Weighted clusters for the spin-1/2 Heisenberg model on an eight-coordinated tetragonal net, J = (0.6, 1, 0.2)

Spins 1/2 sit on an infinite eight-coordinated tetragonal net. Its 3D cell has four sites (A1 to A4), and A1(0,0,1) is A1 shifted by (0,0,1) cells. Each cell's 16 bonds form three symmetry classes:
class 1, J₁ = 0.6: A1–A2, A1–A4, A2–A3, A3–A4 (making squares)
class 2, J₂ = 1: A1–A1(0,0,1), A2–A2(0,0,1), A3–A3(0,0,1), A4–A4(0,0,1) (making chains)
class 3, J₃ = 0.2: A1–A2(1,0,−1), A1–A2(0,−1,−1), A1–A4(0,1,0), A1–A4(1,0,−1), A2–A3(1,0,0), A2–A3(0,1,1), A3–A4(−1,0,0), A3–A4(0,1,0) (making sheets)
H = Σ J Sᵢ·Sⱼ counts each bond once, with ħ = 1. Bound the ground-state energy per site, e.

Bounds are rounded outwards (lower ones down, upper ones up). Unless stated otherwise, gaps and percentages come from the printed numbers.

Let c₁, c₂, c₃ be the means of ⟨S·S⟩ over each class. Then e = 0.6 c₁ + c₂ + 0.4 c₃. Adding angular momenta shows 2c₁ + 2c₂ ≥ −3/2 on a four-arm star (A1, A2, A4, A1(0,0,1), A1(0,0,−1)) and 2c₂ + 2c₃ ≥ −3/2 on a four-arm star (A1, A1(0,0,1), A1(0,0,−1), A4(0,1,0), A2(1,0,−1)). Multiplying by 0.3 and 0.2 and summing gives e ≥ −0.7500.

Any state bounds e from above. These repeat a unit along the given cell vectors, perhaps with commuting or disjoint gates on top, so that interval arithmetic can evaluate them on the infinite lattice.
optimized unit | repeated by | e ≤
16 unentangled spins | (1,1,0) (1,−1,−1) (0,0,2) | −0.4302
16 spins with 64 commuting gates exp(−iθSᶻSᶻ), one a bond, in local axes | (1,1,0) (1,−1,−1) (0,0,2) | −0.5433
one 16-site cluster | (1,0,0) (1,−1,−4) (0,1,0) | −0.5218
one 16-site cluster joined by four 4-site gates | (1,0,0) (1,−1,−4) (0,1,0) | −0.5454

For Anderson's cluster bound, spread one cell's total couplings, 2.4 for c₁, 4 for c₂ and 1.6 for c₃, over the matching terms in a cluster, to make an operator W. Averaged over its symmetry copies, ⟨W⟩ = 4e in the ground state, so e ≥ λ/4 for its lowest eigenvalue λ. The weights can be tuned, and other terms added with weights that cancel over equivalent places, since neither changes that average. These are six of 49 clusters tried with tuned weights, each the best trade-off of bound and simplicity in its size range, except III, picked as a weaker contrast:
I, A1 with four of its eight neighbours and one further site: A1, A1(0,0,−1), A1(0,0,1), A2, A4, A3(1,0,0)
II, a class-2 bond with five of its 14 neighbours and one further site: A1, A1(0,0,1), A2, A4, A3(1,0,0), A2(1,0,0), A4(1,0,0), A1(0,0,−1)
III, a class-3 square with four of its 22 neighbours: A1, A4(0,1,0), A3, A2(0,−1,−1), A2, A4, A1(0,0,−1), A3(0,0,−1)
IV, A1 with six of its eight neighbours and four further sites: A1, A2, A4, A3(1,0,0), A2(1,0,−1), A4(1,0,−1), A3(1,0,−1), A1(0,0,−1), A1(0,0,1), A2(0,0,−1), A4(0,0,−1)
V, A1 with six of its eight neighbours and six further sites: A1, A2, A4, A3(1,0,0), A2(1,0,−1), A4(1,0,−1), A3(1,0,−1), A1(0,0,−1), A1(0,0,1), A2(0,0,−1), A4(0,0,−1), A2(1,0,0), A4(1,0,0)
VI, a class-1 square with twelve of its 20 neighbours: A1, A2, A3, A4, A1(0,0,1), A2(0,0,−1), A3(0,0,1), A4(0,0,−1), A1(0,0,−1), A2(0,0,1), A3(0,0,−1), A4(0,0,1), A3(1,0,0), A4(0,1,0), A1(−1,0,1), A2(0,−1,−1)

The table has certified lower bounds on e, with the number of free weights in brackets. The gap is from a row's best bound to the best trial state's energy, relative to that energy's magnitude, 0.5454.
cluster | sites | bonds by class | equal weights | tuned weights | added pair terms | added four-site terms | gap | seconds
I | 6 | 2+2+2 | −0.7988 | −0.7988 (1) | −0.7587 (2) | none free | 39% | 0.1
II | 8 | 4+2+4 | −0.7597 | −0.7212 (3) | −0.7178 (5) | −0.7160 (7) | 31% | 0.2
III | 8 | 4+2+4 | −0.8475 | none free | −0.8346 (2) | none free | 53% | 0.2
IV | 11 | 6+5+6 | −0.7465 | −0.6703 (7) | −0.6415 (19) | −0.6386 (133) | 17% | 28
V | 13 | 8+7+8 | −0.7708 | −0.6661 (10) | −0.6383 (28) | not run | 17% | 12
VI | 16 | 12+8+8 | −0.7080 | −0.6792 (2) | −0.6293 (6) | not run | 15% | 26
On VI, tuned weights close 18% of the gap from −0.7080 and added pair terms 31%. The 6 sites of I beat the 8 of III by 0.0759.

Number the sites of V from 1 to 13. Each row's terms share its weight evenly.
for | terms | equal weight | mean in a ground state of that W | tuned weight
c₁ | 1–2, 1–3 | 0.6 | −0.183 | 1.8
c₁ | 4–12, 4–13 | 0.6 | −0.224 | 0.26
c₁ | 5–7, 6–7 | 0.6 | −0.224 | 0.3
c₁ | 8–10, 8–11 | 0.6 | −0.242 | 0.04
c₂ | 1–8 | 4/7 | −0.444 | 1.74
c₂ | 1–9 | 4/7 | −0.449 | 1.74
c₂ | 2–10, 3–11 | 8/7 | −0.659 | 0.18
c₂ | 4–7 | 4/7 | −0.600 | 0.23
c₂ | 5–12, 6–13 | 8/7 | −0.661 | 0.11
c₃ | 1–5, 1–6 | 0.4 | −0.103 | 1.04
c₃ | 2–4, 3–4 | 0.4 | −0.119 | 0.27
c₃ | 7–10, 7–11 | 0.4 | −0.120 | 0.26
c₃ | 9–12, 9–13 | 0.4 | −0.152 | 0.03
Equal weights let c₂ be −0.661 on 5–12 but −0.444 on the equivalent 1–8. Tuning gives these two terms the weights 0.055 and 1.7, and both means become −0.445 in a mixture of the tuned W's lowest states. For total Sᶻ = 1/2, 3/2, 5/2, 7/2, 9/2, W's lowest levels are −2.6643, −2.6636, −2.6284, −2.5677, −2.3732, and no other sector goes below the least of them. With these rounded weights, interval Cholesky factorization proves W ≥ −2.6643, so e ≥ −0.6661.

That optimum still tells apart operators that the lattice makes equivalent. Added terms equalize the sets (a), (b) and (c) in turn, each the best of up to four tried, using six of the 18 further free weights.
set | added terms | mean just before its turn | weight
(a) | S·S on 2–6, 3–5 | 0.135 | 0.35
(a) | S·S on 2–13, 3–12 | −0.093 | −0.18
(a) | S·S on 5–11, 6–10 | −0.094 | −0.17
(b) | S·S on 1–12, 1–13 | 0.095 | −0.49
(b) | S·S on 2–7, 3–7 | 0.043 | −0.02
(b) | S·S on 5–8, 6–8 | 0.148 | 0.51
(c) | S·S on 1–10, 1–11 | 0.173 | −0.63
(c) | S·S on 2–9, 3–9 | 0.209 | 0.8
(c) | S·S on 4–5, 4–6 | 0.155 | −0.17
The 13 earlier weights are now 2.71, −0.02, 0.01, −0.3, 1.99, 2, 0.01, 0, 0, 1.75, 0.06, −0.01, −0.2. With this rounding, W ≥ −2.5645, so e ≥ −0.6412, a gain of 0.0249. With unrounded weights, the three steps bring 61%, 21% and 18% of the gain. The table's −0.6383 comes from a separate certificate, with all 28 free weights tuned to seven decimals.

The best lower bound is the table's entry for VI with added pair terms, whose certificate isn't printed. So −0.6293 ≤ e ≤ −0.5454, which is 0.1152 to 0.1991 below the unentangled state's −0.4302. Diagonalizing 20 sites with periods (1,1,−1) (1,0,1) (1,−1,−2) gives an uncertified −0.5258, which the upper bound rules out for the infinite lattice.
uncertified mean | optimum of cluster VI | best trial state | difference × coefficient in e
c₁ | −0.2330 | −0.2754 | −0.0254
c₂ | −0.4259 | −0.3764 | 0.0495
c₃ | −0.1588 | −0.0096 | 0.0597
The last column adds up to 0.0838, which differs from cluster VI's gap of 0.0839 owing to rounding.

Retuning cluster V, without added terms, at other values of J₃ gives these bounds, beside its uncertified means:
J₃ | e ≥ | c₁ | c₂ | c₃
−0.4 | −0.7230 | −0.22 | −0.45 | 0.17
−0.2 | −0.6612 | −0.26 | −0.45 | 0.14
0 | −0.6137 | −0.30 | −0.43 | 0.003
0.4 | −0.7553 | −0.19 | −0.42 | −0.27
0.6 | −0.8832 | −0.14 | −0.37 | −0.36
1 | −1.2056 | −0.09 | −0.29 | −0.43
Used as a trial state at another J₃, the original ground state has energy e + (2c₃)(J₃ − 0.2), which can't be below that row's bound. Since e ≤ −0.5454, J₃ = 1 gives c₃ ≥ (−1.2056 + 0.5454)/1.6 ≥ −0.413 and J₃ = −0.2 gives c₃ ≤ (−0.6612 + 0.5454)/(−0.8) ≤ 0.145.